Handy–Bessis bounds for the potential −4/r + 4r³ + r⁶ (three dimensions, ℓ = 2)

A particle in three dimensions has H = ½p² + V(r), with V = −4/r + 4r³ + r⁶ and ħ = m = 1. Its angular momentum is ℓ = 2. Bound the lowest level of this sector, E₀.

Bounds, including derived ones, are rounded outwards (lower ones down, upper ones up). Widths come from the printed numbers.

The reduced radial function u obeys −0.5u″ + Uu = Eu, with U = 3r⁻² − 4r⁻¹ + 4r³ + r⁶, and vanishes at the origin like r³. The lowest state has no node, so μₜ = ∫rᵗ Gu dr, with G = r³, are the moments of a positive measure. For a test function Gh, (H − E)Gh = GR with
  R = −0.5h″ − 3r⁻¹h′ + (r⁶ + 4r³ − 4r⁻¹ − E)h.
At E = E₀, ∫GRu dr = 0. Taking h = rᵗ gives
  μₜ₊₆ + 4μₜ₊₃ − Eμₜ − 4μₜ₋₁ − 0.5t(t + 5)μₜ₋₂ = 0
With μ₀ = 1, in terms of E, μ₁, μ₋₁, μ₂, μ₃, μ₄ and μ₅,
  μ₆ = E + 4μ₋₁ − 4μ₃
  μ₇ = 4 + Eμ₁ + 3μ₋₁ − 4μ₄
  μ₈ = 7 + 4μ₁ + Eμ₂ − 4μ₅
  μ₉ = −4E + 12μ₁ − 16μ₋₁ + 4μ₂ + 16μ₃ + Eμ₃

Their Hankel matrix must be positive, also when weighted by r⁻¹. For instance,
  μ₄μ₆ − μ₅² = Eμ₄ − 4μ₃μ₄ + 4μ₄μ₋₁ − μ₅² ≥ 0
  μ₅μ₇ − μ₆² = −E² + 8Eμ₃ + 4μ₅ − 8Eμ₋₁ + Eμ₁μ₅ − 16μ₃² + 32μ₃μ₋₁ − 4μ₄μ₅ + 3μ₅μ₋₁ − 16μ₋₁² ≥ 0
Where that fails, some h has R > 0, which the integral above forbids at E₀. At E = 6,
  h = r⁴ − 7r³ + 18.6r² − 22.15r + 9.97
  h′ = 4r³ − 21r² + 37.2r − 22.15
  h″ = 12r² − 42r + 37.2
  R = r¹⁰ − 7r⁹ + 18.6r⁸ − 18.15r⁷ − 18.03r⁶ + 74.4r⁵ − 94.6r⁴ + 77.88r³ − 101.6r² + 142.5r − 101.42 + 26.57r⁻¹
R is positive for r > 0, with minimum 0.029 at r ≈ 0.810. As h > 0 too, the local energy E + R/h exceeds E, and E₀ > 6 (Barta).
At E = 10,
  h = r⁴ − 3.4r³ + 1.5r² + 5.1r − 4.57
  h′ = 4r³ − 10.2r² + 3r + 5.1
  h″ = 12r² − 20.4r + 3
  R = r¹⁰ − 3.4r⁹ + 1.5r⁸ + 9.1r⁷ − 18.17r⁶ + 6r⁵ + 10.4r⁴ + 11.72r³ − 19.4r² − 16.2r + 14.8 + 2.98r⁻¹
R is positive for r > 0, with minimum 0.029 at r ≈ 1.13. Here h changes sign at r ≈ 1.34. Kept only where h < 0, so that hR < 0, the test function is a trial state of energy below E, so E₀ < 10.
The table has the best bounds found as more moments are used, each with an exactly checked h. Diagonalization guides the search for E. The interval's width is relative to the first excitation energy in this sector, E₁ − E₀ ≈ 10.2.

moments up to | matrix size | E₀ | width | seconds
r⁶ | 4 | none | — | 0.02
r⁸ | 5 | ≥ 3.3 | — | 0.03
r¹⁰ | 6 | [6.16, 9.2] | 0.30 | 0.04
r¹² | 7 | [6.45, 6.68] | 0.023 | 0.05
r¹⁴ | 8 | [6.618, 6.653] | 0.0034 | 0.06
r¹⁶ | 9 | [6.6214, 6.6256] | 4.1×10⁻⁴ | 0.09
r²⁰ | 11 | [6.624631, 6.624731] | 9.8×10⁻⁶ | 0.2
r²⁴ | 13 | [6.6246795, 6.6246830] | 3.4×10⁻⁷ | 0.2
r²⁸ | 15 | [6.6246807, 6.6246809] | 2.0×10⁻⁸ | 0.3

With moments up to r¹²: without the matrix weighted by r⁻¹, only E₀ ≥ 3.2 is found. Any positive factor may multiply both the measure and the test function, which changes the recursion. With moments up to r¹², and factors scaled to the diagonalized state's size:

factor | E₀ | width
exp(−2r) | [6.56, 6.76] | 0.020
exp(−4r) | [6.47, 6.69] | 0.022
exp(−10r) | [6.27, 7.4] | 0.11
exp(−r²) | [6.606, 6.641] | 0.0034
exp(−3r²) | [6.596, 6.6279] | 0.0031
exp(−6r²) | [−35.4, 8.2] | 4.3

With the factor exp(−3r²),
  R = −0.5h″ + (6r − 3r⁻¹)h′ + (r⁶ + 4r³ − 18r² + 21 − 4r⁻¹ − E)h
  μₜ₊₆ + 4μₜ₊₃ − 18μₜ₊₂ + [3(2t + 7) − E]μₜ − 4μₜ₋₁ − 0.5t(t + 5)μₜ₋₂ = 0
At E = 6.44,
  h = r⁴ − 5r³ + 20r² − 15r + 11.2
  h′ = 4r³ − 15r² + 40r − 15
  h″ = 12r² − 30r + 40
  R = r¹⁰ − 5r⁹ + 20r⁸ − 11r⁷ − 26.8r⁶ + 170r⁵ − 381.44r⁴ + 148r³ + 331.6r² − 328.4r + 83.072 + 0.2r⁻¹
R is positive for r > 0, with minimum 0.20 at r ≈ 0.616. Also h > 0, so E₀ > 6.44.
At E = 6.85,
  h = r⁴ − 3r³ + 2.6r² − 1.15r − 0.33
  h′ = 4r³ − 9r² + 5.2r − 1.15
  h″ = 12r² − 18r + 5.2
  R = r¹⁰ − 3r⁹ + 2.6r⁸ + 2.85r⁷ − 30.33r⁶ + 64.4r⁵ − 13.25r⁴ − 81.07r³ + 67.93r² + 2.4275r − 18.2695 + 4.77r⁻¹
R is positive for r > 0, with minimum 0.020 at r ≈ 0.924. Here h changes sign at r ≈ 2.04, so E₀ < 6.85.

moments up to | E₀ with this factor | width | seconds
r⁶ | none | — | 0.02
r⁸ | [6.0, 8.8] | 0.27 | 0.04
r¹⁰ | [6.49, 6.79] | 0.029 | 0.05
r¹² | [6.596, 6.6279] | 0.0031 | 0.07
r¹⁴ | [6.6231, 6.6279] | 4.7×10⁻⁴ | 0.08
r¹⁶ | [6.62454, 6.6252] | 6.5×10⁻⁵ | 0.1
r²⁰ | [6.624674, 6.624687] | 1.3×10⁻⁶ | 0.2
r²⁴ | [6.6246805, 6.6246809] | 3.9×10⁻⁸ | 0.2

Together, these bounds put E₀ in [6.6246807, 6.6246809]. E₀ is concave in the coefficient of r⁶ in V, with slope ⟨r⁶⟩. The same method gives E₀ ≥ 6.481524 at 0.8 and E₀ ≥ 6.758579 at 1.2. The chords to E₀ ≤ 6.6246809 at 1 put ⟨r⁶⟩ in [0.669, 0.716], and diagonalization gives 0.691.

Let E* be the lowest level for ℓ = 3. With test functions r⁴ exp(−3r²) h,
  R = −0.5h″ + (6r − 4r⁻¹)h′ + (r⁶ + 4r³ − 18r² + 27 − 4r⁻¹ − E)h
  μₜ₊₆ + 4μₜ₊₃ − 18μₜ₊₂ + [3(2t + 9) − E]μₜ − 4μₜ₋₁ − 0.5t(t + 7)μₜ₋₂ = 0
  μ₆ = −27 + E + 4μ₋₁ + 18μ₂ − 4μ₃
  μ₇ = 4 − 33μ₁ + Eμ₁ + 4μ₋₁ + 18μ₃ − 4μ₄
  μ₈ = 9 + 4μ₁ − 39μ₂ + Eμ₂ + 18μ₄ − 4μ₅
At E = 11.3,
  h = r² − 0.8r + 0.795
  h′ = 2r − 0.8
  h″ = 2
  R = r⁸ − 0.8r⁷ + 0.795r⁶ + 4r⁵ − 21.2r⁴ + 17.58r³ + 13.39r² − 21.36r + 6.6815 + 0.02r⁻¹
R is positive for r > 0, with minimum 0.012 at r ≈ 0.734. Also h > 0, so E* > 11.3.
At E = 11.7,
  h = r⁴ − 3r³ + 2.63r² − 1.2r − 0.32
  h′ = 4r³ − 9r² + 5.26r − 1.2
  h″ = 12r² − 18r + 5.26
  R = r¹⁰ − 3r⁹ + 2.63r⁸ + 2.8r⁷ − 30.32r⁶ + 64.52r⁵ − 12.84r⁴ − 83.58r³ + 67.559r² + 8.92r − 23.766 + 6.08r⁻¹
R is positive for r > 0, with minimum 0.0016 at r ≈ 0.984. Here h changes sign at r ≈ 2.04, so E* < 11.7.
Moments up to r²⁴ put E* in [11.5723467, 11.5723472], and E* − E₀ in [4.9476658, 4.9476665].